The mass polarization in the lowest ¹S level of Ar¹⁴⁺, from bounds on energies

Ar¹⁴⁺ has four electrons around a clamped point nucleus of charge Z = 18. In the continuum, H = Σᵢ(pᵢ²/2 − 18/rᵢ) + Σᵢ<ⱼ 1/rᵢⱼ hartree. The sector ¹S has spin 0, L = 0 and even parity, with multiplets at E₁ ≤ E₂ ≤ …. Enclose the mean of A = Σᵢ<ⱼ pᵢ·pⱼ in the exact state at E₁.

Bounds, including the one on the percentage change in the shift, are rounded outwards (lower ones down, upper ones up). Widths and that change come from the printed bounds.

Let E(s) be the lowest ¹S level of H + sA. Using the exact state as a trial function for it gives E(s) ≤ E₁ + s⟨A⟩. So an upper bound on E₁ and a lower bound on E(s) confine ⟨A⟩, from below if s > 0 and from above if s < 0. With 320 Gaussians exp(−Σ aᵢⱼ rᵢ·rⱼ), projected on ¹S, E₁ ≤ −377.8130. That state has ⟨A⟩ = 0.8920, which isn't a bound. A separate calculation gives E₁ ≥ −377.821 and E₂ ≥ −374.202.

With T the kinetic energy, (Σpᵢ)² ≥ 0 gives A ≥ −T, and Σ(pᵢ − pⱼ)² ≥ 0 gives A ≤ 3T. The virial theorem has ⟨T⟩ = −E₁, so for free −377.821 ≤ ⟨A⟩ ≤ 1133.463.

Temple's inequality for H + sA needs a lower bound ρ on its second level. The kinetic energy T + sA is at least (1 − s)T for s > 0, and (1 − 3|s|)T for s < 0. By dilation, −374.202 divided by the same factor will do. It sinks to −377.8130 at s = 0.0096 and s = −0.0032, which limits the steps. We reoptimize the Gaussians for each s, and use the form of the inequality that weights the residual by inverse kinetic energy, in ball arithmetic. The sixth column is the width of E(s)'s enclosure divided by the size of s.
s | ρ | E(s) ≤ | E(s) ≥ | ⟨A⟩ | width per step | seconds
−0.001 | −375.328 | −377.8140 | −377.8345 | ≤ 21.5 | 21 | 170
−0.0003 | −374.540 | −377.8133 | −377.8289 | ≤ 53.0 | 52 | 170
−0.0001 | −374.315 | −377.8131 | −377.8276 | ≤ 146 | 150 | 160
0.0001 | −374.240 | −377.8129 | −377.8272 | ≥ −142 | 140 | 170
0.0003 | −374.315 | −377.8127 | −377.8274 | ≥ −48.0 | 49 | 170
0.001 | −374.577 | −377.8122 | −377.8284 | ≥ −15.4 | 16 | 160

The best steps are 0.001 and −0.001, so −15.4 ≤ ⟨A⟩ ≤ 21.5, a width of 9.8% of the kinetic energy. At s = 0 the same inequality gives E₁ ≥ −377.8278, a width of only 0.015.

To first order a nucleus of mass M shifts the level by ⟨(Σpᵢ)²⟩/2M = (−E₁ + ⟨A⟩)/M. With −377.821 ≤ E₁ ≤ −377.8130, the numerator lies in [362, 400]. The sign of ⟨A⟩ isn't decided, but it changes the shift that reduced masses alone would give by at most 5.7%.